Four particles on a line with contact forces, of masses 4, 1, 1 and 4

In the 1D continuum (ħ = 1), four particles with masses 4, 1, 1 and 4 have
H = p₁²/8 + p₂²/2 + p₃²/2 + p₄²/8 − 3δ(x₁₂) − δ(x₁₃) − 2δ(x₁₄) − δ(x₃₄).
E is the bottom of the spectrum at zero total momentum, with no exchange symmetry imposed. Here xᵢⱼ = xᵢ − xⱼ.

Final and intermediate bounds are rounded outwards (lower ones down, upper ones up). Percentage gaps come from the printed bounds.

1. Pairs. If the momentum k is conjugate to a separation x, the lowest level of ak² − gδ(x) is −g²/(4a). A sum of such terms is at least the sum of their minima, and repulsions can be dropped. If each particle splits its kinetic energy equally among its attractive pairs, they get a = 13/24, 7/24, 5/48, 5/16, and E ≥ −(9/(13/24) + 1/(7/24) + 4/(5/48) + 1/(5/16))/4 = −7012/455 ≥ −15.42.

2. Local energy. The kinks of ψ = exp(−0.8(3|x₁₂| + |x₁₃| + 5|x₁₄| + |x₃₄|)) cancel every δ. With the particles in a given order, ψ decays along each gap at a rate that sums the coefficients across it. Let Q = Σ (change of rate at a particle)²/(its mass). With rates in units of 0.8, Hψ/ψ = −0.32Q. Up to symmetry the orders are
1234: rates 9, 6, 6; Q = 9²/4 + 3² + 6²/4 = 153/4
1243: rates 9, 6, 2; Q = 9²/4 + 3² + 4²/4 + 2² = 149/4
1324: rates 9, 9, 6; Q = 9²/4 + 3² + 6²/4 = 153/4
1342: rates 9, 9, 3; Q = 9²/4 + 6²/4 + 3² = 153/4
1423: rates 9, 5, 2; Q = 9²/4 + 4²/4 + 3² + 2² = 149/4
1432: rates 9, 5, 3; Q = 9²/4 + 4²/4 + 2² + 3² = 149/4
2134: rates 3, 6, 6; Q = 3² + 3²/4 + 6²/4 = 81/4
2143: rates 3, 6, 2; Q = 3² + 3²/4 + 4²/4 + 2² = 77/4
2314: rates 3, 5, 6; Q = 3² + 2² + 1²/4 + 6²/4 = 89/4
2413: rates 3, 9, 2; Q = 3² + 6²/4 + 7²/4 + 2² = 137/4
3124: rates 2, 9, 6; Q = 2² + 7²/4 + 3² + 6²/4 = 137/4
3214: rates 2, 5, 6; Q = 2² + 3² + 1²/4 + 6²/4 = 89/4
By Barta's inequality a worst order, 1234, gives E ≥ −0.32·(153/4) = −12.24.

3. The same ψ as a trial state. An order's weight is its relative multiplicity (1 unless marked) over the product of its rates:
Σ weights = 1/324 + 1/108 + 1/486 + 1/243 + 1/90 + 1/135 + 1/108 + 1/36 + 1/90 + 1/54 + 1/108 + 1/60 = 7/54 ≤ 0.12963,
Σ weights·Q = (153/4)/324 + (149/4)/108 + (153/4)/486 + (153/4)/243 + (149/4)/90 + (149/4)/135 + (81/4)/108 + (77/4)/36 + (89/4)/90 + (137/4)/54 + (137/4)/108 + (89/4)/60 = 265/72 ≥ 3.6805,
so E ≤ −0.32·3.6805/0.12963 ≤ −9.08.

Result: −12.24 ≤ E ≤ −9.08. Relative to the trial state's total binding, 9.08, the gaps are 69.8% (equal shares) and 34.8% (local energy). Orders equivalent to 1234 hold 2.4% of ψ², and those equivalent to 2143, with the largest weight, hold 21.4%.

The same argument bounds each pair of fragments. Their largest Q add up to one of these values, each shown for one split:
234 and 1: 1² + 1²/4 = 5/4
134 and 2: 6²/4 + 6²/4 = 18
124 and 3: 8²/4 + 3² + 5²/4 = 125/4
123 and 4: 4²/4 + 3² + 1² = 14
34 and 12: 1² + 1²/4 + 3²/4 + 3² = 25/2
So the break-up threshold is at least −0.32·(125/4) = −10, which is too low for −9.08 to prove binding.

Second case. Four particles with masses 1, 4, 1 and 4 have
H = p₁²/2 + p₂²/8 + p₃²/2 + p₄²/8 − 2δ(x₁₂) − δ(x₁₄) − 2δ(x₂₃) − 4δ(x₂₄) − 3δ(x₃₄).

1. Pairs. If each particle splits its kinetic energy equally among its attractive pairs, they get a = 7/24, 7/24, 7/24, 1/12, 7/24, and E ≥ −(2·4/(7/24) + 1/(7/24) + 16/(1/12) + 9/(7/24))/4 = −444/7 ≥ −63.43.

2. Local energy. The kinks of ψ = exp(−0.8(2|x₁₂| + |x₁₄| + 2|x₂₃| + 10|x₂₄| + 3|x₃₄|)) cancel every δ. With rates in units of 0.8, Hψ/ψ = −0.32Q. Up to symmetry the orders are
1234: rates 3, 13, 14; Q = 3² + 10²/4 + 1² + 14²/4 = 84
1243: rates 3, 13, 5; Q = 3² + 10²/4 + 8²/4 + 5² = 75
1324: rates 3, 8, 14; Q = 3² + 5² + 6²/4 + 14²/4 = 92
1342: rates 3, 8, 14; Q = 3² + 5² + 6²/4 + 14²/4 = 92
1423: rates 3, 15, 5; Q = 3² + 12²/4 + 10²/4 + 5² = 95
1432: rates 3, 15, 14; Q = 3² + 12²/4 + 1² + 14²/4 = 95
2134: rates 14, 13, 14; Q = 14²/4 + 1² + 1² + 14²/4 = 100
2143: rates 14, 13, 5; Q = 14²/4 + 1² + 8²/4 + 5² = 91
2314: rates 14, 15, 14; Q = 14²/4 + 1² + 1² + 14²/4 = 100
2413: rates 14, 8, 5; Q = 14²/4 + 6²/4 + 3² + 5² = 92
3124: rates 5, 8, 14; Q = 5² + 3² + 6²/4 + 14²/4 = 92
3214: rates 5, 15, 14; Q = 5² + 10²/4 + 1² + 14²/4 = 100
By Barta's inequality a worst order, 2134, gives E ≥ −0.32·100 = −32.

3. The same ψ as a trial state.
Σ weights = 1/546 + 1/195 + 1/336 + 1/336 + 1/225 + 1/630 + 1/2548 + 1/910 + 1/2940 + 1/560 + 1/560 + 1/1050 = 74/2925 ≤ 0.025300,
Σ weights·Q = 84/546 + 75/195 + 92/336 + 92/336 + 95/225 + 95/630 + 100/2548 + 91/910 + 100/2940 + 92/560 + 92/560 + 100/1050 = 9239/4095 ≥ 2.2561,
so E ≤ −0.32·2.2561/0.025300 = −16408/575 ≤ −28.53.

Result: −32 ≤ E ≤ −28.53. Relative to the trial state's total binding, 28.53, the gaps are 122% (equal shares) and 12.2% (local energy). Orders equivalent to 2134 hold 1.6% of ψ², and those equivalent to 1243, with the largest weight, hold 20.3%.

The same argument bounds each pair of fragments. Their largest Q add up to one of these values, each shown for one split:
234 and 1: 5² + 8²/4 + 13²/4 = 333/4
134 and 2: 1² + 3² + 4²/4 = 14
124 and 3: 12²/4 + 1² + 11²/4 = 269/4
123 and 4: 2² + 2² + 4²/4 = 12
34 and 12: 3² + 3²/4 + 2² + 2²/4 = 65/4
24 and 13: 10²/4 + 10²/4 = 50
23 and 14: 2²/4 + 2² + 1² + 1²/4 = 25/4
So the break-up threshold is at least −0.32·(333/4) = −26.64, and the cluster is bound by at least 1.89.

Third case. Four particles with masses 1, 4, 1 and 4 have
H = p₁²/2 + p₂²/8 + p₃²/2 + p₄²/8 − 2δ(x₁₂) − 6δ(x₁₃) − δ(x₁₄) − 4δ(x₂₃) − 2δ(x₂₄) + δ(x₃₄).

1. Pairs. If each particle splits its kinetic energy equally among its attractive pairs, they get a = 5/24, 5/12, 11/48, 7/24, 5/48, and E ≥ −(4/(5/24) + 36/(5/12) + 1/(11/48) + 16/(7/24) + 4/(5/48))/4 = −3912/77 ≥ −50.81.

2. Local energy. The kinks of ψ = exp(−0.2(8|x₁₂| + 15|x₁₃| + 4|x₁₄| + 16|x₂₃| + 20|x₂₄| − 4|x₃₄|)) cancel every δ. With rates in units of 0.2, Hψ/ψ = −0.02Q. Up to symmetry the orders are
1234: rates 27, 55, 20; Q = 27² + 28²/4 + 35² + 20²/4 = 2250
1243: rates 27, 55, 27; Q = 27² + 28²/4 + 28²/4 + 27² = 1850
1324: rates 27, 24, 20; Q = 27² + 3² + 4²/4 + 20²/4 = 842
1342: rates 27, 24, 44; Q = 27² + 3² + 20²/4 + 44²/4 = 1322
1423: rates 27, 39, 27; Q = 27² + 12²/4 + 12²/4 + 27² = 1530
1432: rates 27, 39, 44; Q = 27² + 12²/4 + 5² + 44²/4 = 1274
2134: rates 44, 55, 20; Q = 44²/4 + 11² + 35² + 20²/4 = 1930
2143: rates 44, 55, 27; Q = 44²/4 + 11² + 28²/4 + 27² = 1530
2314: rates 44, 39, 20; Q = 44²/4 + 5² + 19² + 20²/4 = 970
2413: rates 44, 24, 27; Q = 44²/4 + 20²/4 + 3² + 27² = 1322
3124: rates 27, 24, 20; Q = 27² + 3² + 4²/4 + 20²/4 = 842
3214: rates 27, 39, 20; Q = 27² + 12²/4 + 19² + 20²/4 = 1226
By Barta's inequality the worst order, 1234, gives E ≥ −0.02·2250 = −45.

3. The same ψ as a trial state.
Σ weights = 1/29700 + 1/40095 + 1/12960 + 1/28512 + 1/28431 + 1/46332 + 1/48400 + 1/65340 + 1/34320 + 1/28512 + 1/12960 + 1/21060 ≤ 0.00045243,
Σ weights·Q = 2250/29700 + 1850/40095 + 842/12960 + 1322/28512 + 1530/28431 + 1274/46332 + 1930/48400 + 1530/65340 + 970/34320 + 1322/28512 + 842/12960 + 1226/21060 ≥ 0.57565,
so E ≤ −0.02·0.57565/0.00045243 ≤ −25.44.

Result: −45 ≤ E ≤ −25.44. Relative to the trial state's total binding, 25.44, the gaps are 99.7% (equal shares) and 76.9% (local energy). Orders equivalent to 1234 hold 7.4% of ψ², and those equivalent to 1324, with the joint largest weight, hold 17.1%.

The same argument bounds each pair of fragments. Their largest Q (0 for one without attraction) add up to one of these values, each shown for one split:
234 and 1: 36²/4 + 20² + 16²/4 = 788
134 and 2: 19² + 19² = 722
124 and 3: 12² + 16²/4 + 28²/4 = 404
123 and 4: 23² + 8²/4 + 31² = 1506
34 and 12: 8² + 8²/4 = 80
24 and 13: 20²/4 + 20²/4 + 15² + 15² = 650
23 and 14: 16²/4 + 16² + 4² + 4²/4 = 340
So the break-up threshold is at least −0.02·1506 = −30.12, which is too low for −25.44 to prove binding.